Relaxation rate of a facilitated spin chain with a softened constraint

In equilibrium the sites of an infinite chain independently hold 0 or 1, with probabilities 1/5 and 4/5. Site i is redrawn at rate 1 if at least one of the sets {i − 2, i + 2}, {i − 1, i + 2}, {i + 1, i + 2} and {i − 2, i − 1, i + 1} holds only 1's, and at rate 1/10 otherwise. Bound the generator's gap Δ.

All bounds are rounded outwards (lower ones down, upper ones up). The percentage width comes from the printed bounds, as does the percentage after “at least”, which is rounded down.

Minus the generator is H = Σhᵢ, where hᵢ = g(1 − average over site i), and the rate g depends on the context, which is written with a dot for that site. Comparison with independent sites gives Δ ≥ 1/10.

On 2 free sites (in parentheses) between fixed ones, the nonzero blocks of H are
00(00,01,10,11)00 (and 2 more with this spectrum): [[8,−4,−4,0], [−1,5,0,−4], [−1,0,5,−4], [0,−1,−1,2]]/50, eigenvalues 0, 1/10 (×2), 1/5
00(00,01,10,11)01 (and 3 more with this spectrum): [[8,−4,−4,0], [−1,5,0,−4], [−1,0,41,−40], [0,−1,−10,11]]/50, characteristic polynomial x(10x − 1)(500x² − 600x + 91), eigenvalues 0, 1/10, (30 − √445)/50, (30 + √445)/50
00(00,01,10,11)11 (and 3 more with this spectrum): [[44,−40,−4,0], [−10,50,0,−40], [−1,0,41,−40], [0,−10,−10,20]]/50, characteristic polynomial x(x − 1)(50x² − 105x + 46), eigenvalues 0, (21 − √73)/20, 1, (21 + √73)/20
01(00,01,10,11)01 (and 1 more with this spectrum): [[44,−40,−4,0], [−10,14,0,−4], [−1,0,41,−40], [0,−1,−10,11]]/50, eigenvalues 0, 1/10, 1, 11/10
01(00,01,10,11)11 (and 2 more with this spectrum): [[8,−4,−4,0], [−1,5,0,−4], [−1,0,5,−4], [0,−1,−1,2]]/5, eigenvalues 0, 1 (×2), 2

On 3 free sites, the slowest blocks of H are
00(000,001,010,011,100,101,110,111)00: [[12,−4,−4,0,−4,0,0,0], [−1,9,0,−4,0,−4,0,0], [−1,0,9,−4,0,0,−4,0], [0,−1,−1,42,0,0,0,−40], [−1,0,0,0,9,−4,−4,0], [0,−1,0,0,−1,6,0,−4], [0,0,−1,0,−1,0,6,−4], [0,0,0,−10,0,−1,−1,12]]/50, characteristic polynomial x(10x − 1)²(5x − 1)²(6250x³ − 9375x² + 3275x − 312), eigenvalues 0, 1/10 (×2), 0.163, 1/5 (×2), 0.293, …
00(000,001,010,011,100,101,110,111)01 (and 1 more with this spectrum): [[12,−4,−4,0,−4,0,0,0], [−1,9,0,−4,0,−4,0,0], [−1,0,45,−40,0,0,−4,0], [0,−1,−10,51,0,0,0,−40], [−1,0,0,0,45,−40,−4,0], [0,−1,0,0,−10,15,0,−4], [0,0,−1,0,−1,0,42,−40], [0,0,0,−10,0,−1,−10,21]]/50, eigenvalues 0, 1/10, 0.177, 0.256, 0.646, …

A short certificate, checked exactly, is M = 0.65{h₁,h₂} + 0.35{h₂,h₃} + {h₁,h₃} + ΣᵢΣ_P aᵢ(P) g(P) Pᵢ ≥ 0, where h = Σg(P) P, with one projector P for each context:
context | g | a₁, a₂, a₃ | g − Σa
00·00 | 1/10 | −0.13, 0, 0.04 | 0.19
00·01 | 1/10 | 0.1, −0.15, −0.04 | 0.19
00·10 | 1/10 | −0.15, −0.03, 0.09 | 0.19
00·11 | 1 | 0.6, 0.15, 0.06 | 0.19
01·00 | 1/10 | −0.15, 0, 0.06 | 0.19
01·01 | 1 | 0.4, 0.15, 0.26 | 0.19
01·10 | 1/10 | −0.16, 0.02, 0.05 | 0.19
01·11 | 1 | 0.45, 0.07, 0.29 | 0.19
10·00 | 1/10 | −0.15, 0.08, −0.02 | 0.19
10·01 | 1 | 0.07, 0.5, 0.24 | 0.19
10·10 | 1/10 | −0.14, 0.55, −0.5 | 0.19
10·11 | 1 | 1.4, −0.45, −0.14 | 0.19
11·00 | 1/10 | −0.2, 0, 0.11 | 0.19
11·01 | 1 | 0.5, 0.2, 0.11 | 0.19
11·10 | 1 | 0.2, 0.12, 0.49 | 0.19
11·11 | 1 | 0.25, 0.3, 0.26 | 0.19
The anticommutators have total weight 1 at each distance up to 2, as in H², and farther terms commute and have products ≥ 0. So the translates of M add up to at most H² − 0.19H, and Δ ≥ 0.19.

Upper bounds. A test function Σₓe^(ikx)uₓ gives Δ ≤ f/S, its Dirichlet form over its variance, per site. Below, [w] is 1 where the string w occurs and 0 elsewhere. For u = [0000] at k = 0, f sums probability × rate × |change|² over one direction of each move that contributes: 000(1→0)000 4/78125 × 1/50 × 16; 000(1→0)001 16/78125 × 1/50 × 9; 000(1→0)01 16/15625 × 1/50 × 4; 000(1→0)10 16/15625 × 1/50 × 1; 000(1→0)11 64/15625 × 1/5 × 1; 100(1→0)000 16/78125 × 1/50 × 9; 100(1→0)001 64/78125 × 1/50 × 4; 100(1→0)01 64/15625 × 1/50 × 1; 10(1→0)000 16/15625 × 1/50 × 4; 10(1→0)001 64/15625 × 1/50 × 1; 1(1→0)000 16/3125 × 1/50 × 1. S is the Fourier sum of the covariances at all distances, and both come from unrounded values. The best few distinct bounds from each length of string, with k the best multiple of π/2 or π/3 for each u:
u | mean | covariance at distance 0, 1, … | k | S | f | Δ ≤
[0] | 1/5 | 4/25 | 0 | 4/25 | 0.145 | 0.907
[01] | 4/25 | 84/625, −16/625 | π | 116/625 | 0.187 | 1.01
[11] | 16/25 | 144/625, 64/625 | 0 | 272/625 | 0.437 | 1.01
[000] | 1/125 | 124/15625, 24/15625, 4/15625 | 0 | 36/3125 | 154/15625 | 77/90
[101] | 16/125 | 0.112, −256/15625, 64/15625 | π | 0.153 | 0.153 | 1
[0000] | 1/625 | 0.00160, 0.000317, 24/390625, 4/390625 | 0 | 928/390625 | 2784/1953125 | 3/5
[00000] | 1/3125 | 0.000320, 0.0000639, 0.0000127, 2.46×10⁻⁶, … | 0 | 0.0004788 | 0.0003235 | 0.676
[000000] | 1/15625 | 0.0000640, 0.0000128, 2.56×10⁻⁶, 5.08×10⁻⁷, … | 0 | 0.0000959 | 0.0000724 | 0.755
Optimizing u on 2, 3, 7, 9 sites (2, 4, 64, 256 parameters, 0.4 s) gives Δ ≤ 0.889, 0.693, 0.484, 0.479 at k = 0.

Lower bounds. Let εₘ be the least nonzero level of m consecutive terms with the worst fixed boundary. Terms more than 2 apart commute, so their products are ≥ 0, and ‖h‖ ≤ 1. Squaring the block and adding its translates, as Knabe did, then gives Δ ≥ (mεₘ − 2²)/(m − 2), which no length below makes positive. More flexibly, a semidefinite program makes Σᵢⱼhᵢhⱼ/(m − |i − j|) − γΣhᵢ/m + Y⊗1 − 1⊗Y ≥ 0 on the block, where Y acts on the excited states of m − 1 terms, within each class of strings that they connect. Over all translates Y cancels and only distant products are missing, so H² ≥ γH and Δ ≥ γ.
m | largest matrix | εₘ ≥ | that boundary | unknowns in Y | γ | seconds
3 | 8 | 1/10 | 00…00 | 96 | 0.221 | 0.06
4 | 16 | 1/10 | 00…00 | 448 | 0.227 | 0.1
5 | 32 | 1/10 | 00…00 | 1920 | 0.375 | 2
6 | 64 | 1/10 | 00…00 | 7936 | 0.381 | 57
7 | 128 | 0.099999 | 00…00 | – | not run | 0.1
8 | 256 | 0.099999 | 00…00 | – | not run | 0.5

What mattered at m = 5. Each version of that inequality is limited by a worst block state (uncertified), whose products at distance 0, 1, … add up to about the best γ, in units of its energy. With Y = 0 it has ≈0, ≈0, ≈0, ≈0, 100% of its energy on successive terms (averaged over degenerate states), whereas Y forces equal shares.
version | % of its energy in the leading contexts | products by distance | γ
Y = 0 | 11·00: 64, 01·00: 16, 10·00: 16, 00·00: 4 | 0.1000, ≈0, ≈0, ≈0, ≈0 | 0.0999
no products beyond distance 2 | 01·10: 59, 00·10: 15, 01·00: 15, 00·00: 4, the rest: 7 | 0.157, −0.009, 0.077 | 0.225
full | 01·10: 49, 00·10: 14, 01·00: 14, 00·00: 7, the rest: 16 | 0.211, −0.016, 0.042, 0.008, 0.131 | 0.375

So 0.381 ≤ Δ ≤ 0.479, a width of 20% of the upper bound. The level ε₈ ≤ 0.100001, with ≈0, ≈0, ≈0, ≈0, ≈0, ≈0, ≈0, 100% of its energy on successive terms (averaged over its degenerate states), lies at least 73% below Δ: the ends put it inside the bulk gap.